Temple and Schur bounds for Cu₃Gd as a butterfly

Sites 1, 2, 3 are Cu²⁺ (s = 1/2); site 4 is Gd³⁺ (s = 7/2). H = Σ J Sᵢ·Sⱼ over 5 bonds (model values, cm⁻¹):
J = 80 on 1–3
J = 60 on 2–3
J = 20 on 1–2
J = −2 on 1–4, 2–4
Bound E(S), the lowest energy of total spin S, and find the ground state's spin.

Bounds are rounded outwards (lower ones down, upper ones up), and the squared elements w and the terms of Schur's sum are rounded up. Errors and differences come from the printed numbers.

With S(…) summing spins, H is H₀ = 20 S₁·S₂ + 60 S(1,2)·S₃ − 2 S(1,2,3)·S₄ plus V = 20 S₁·S₃ + 2 S₃·S₄. If S(1,2) and S(1,2,3) have spins a and b, H₀ has Kambe's levels ε = −20 a(a+1) + 31 b(b+1) − S(S+1) − 21.75. Piece by piece,
  2 S₃·S(1,4) ≥ −2×(1/2)×(4 + 1) = −5
  18 S₁·S₃ ≥ −18×(1/2)×(1/2 + 1) = −13.5
Pairs in several pieces get their full J: 18 + 2 = 20 on 1–3. So V ≥ −5 − 13.5 = −18.5.

By Weyl, a sector's nth level is at least its nth ε − 18.5; ρ is this bound for n = 2. Its first Kambe state has ⟨H⟩ = η ≥ E, where each bond of V adds J × projection factors × the dot product of the groups it joins. V's squared elements w to other states follow from 6j symbols, and only nonzero ones are listed. Temple gives E ≥ η − Σw/(ρ − η) if η < ρ. The Schur complement gives E ≥ L if L < ρ and Σ w/(ε − 18.5 − L) ≤ η − L.

S = 4, 3 multiplets: (a, b) = (1, 1/2) at ε = −58.5, (0, 1/2) at −18.5, (1, 3/2) at 34.5.
  η = −58.5 + 20×(1/2)×(−1) + 2×(−1/3)×(7/4) = −209/3, between −69.667 and −69.666, and ρ = −37.
  To (0, 1/2) at −18.5: w = 20²×3/16 = 75
  To (1, 3/2) at 34.5: w = 2²×35/9 < 15.56
  Temple: E ≥ −69.667 − 90.56/32.666 ≥ −72.44.
  Schur: L = −71.99 works, as 75/34.99 + 15.56/87.99 ≤ 2.144 + 0.177 = 2.321 ≤ 2.323.

S = 3, 3 multiplets: (a, b) = (1, 1/2) at ε = −50.5, (0, 1/2) at −10.5, (1, 3/2) at 42.5.
  η = −50.5 + 20×(1/2)×(−1) + 2×(−1/3)×(−9/4) = −59, and ρ = −29.
  To (0, 1/2) at −10.5: w = 20²×3/16 = 75
  To (1, 3/2) at 42.5: w = 2²×3 = 12
  Temple: E ≥ −59 − 87/30 ≥ −61.90.
  Schur: L = −61.46 works, as 75/32.46 + 12/85.46 ≤ 2.311 + 0.141 = 2.452 ≤ 2.46.

Diagonalization certifies −71.143 ≤ E(4) ≤ −71.142. Errors from that upper end, relative to η − E ≈ −69.666 + 71.142 = 1.476, with Schur and Ritz keeping the lowest Kambe states exactly:
  Weyl: ≥ −77 (397%)
  Temple: ≥ −72.44 (88%)
  1 state: ≥ −71.99 (57%), ≤ −69.666 (100%)
  2 states: ≥ −71.181 (2.6%), ≤ −71.00 (9.6%)
Second-order perturbation theory, −69.666 − 75/40 − 15.56/93 ≈ −71.71, is too low by 38% of η − E.

For other spins Weyl gives E(5) ≥ 6 from (1, 3/2), E(2) ≥ 30 from (1, 3/2). So S = 4 is lowest, by between −61.46 + 71.142 = 9.682 and −59 + 71.143 = 12.143 cm⁻¹.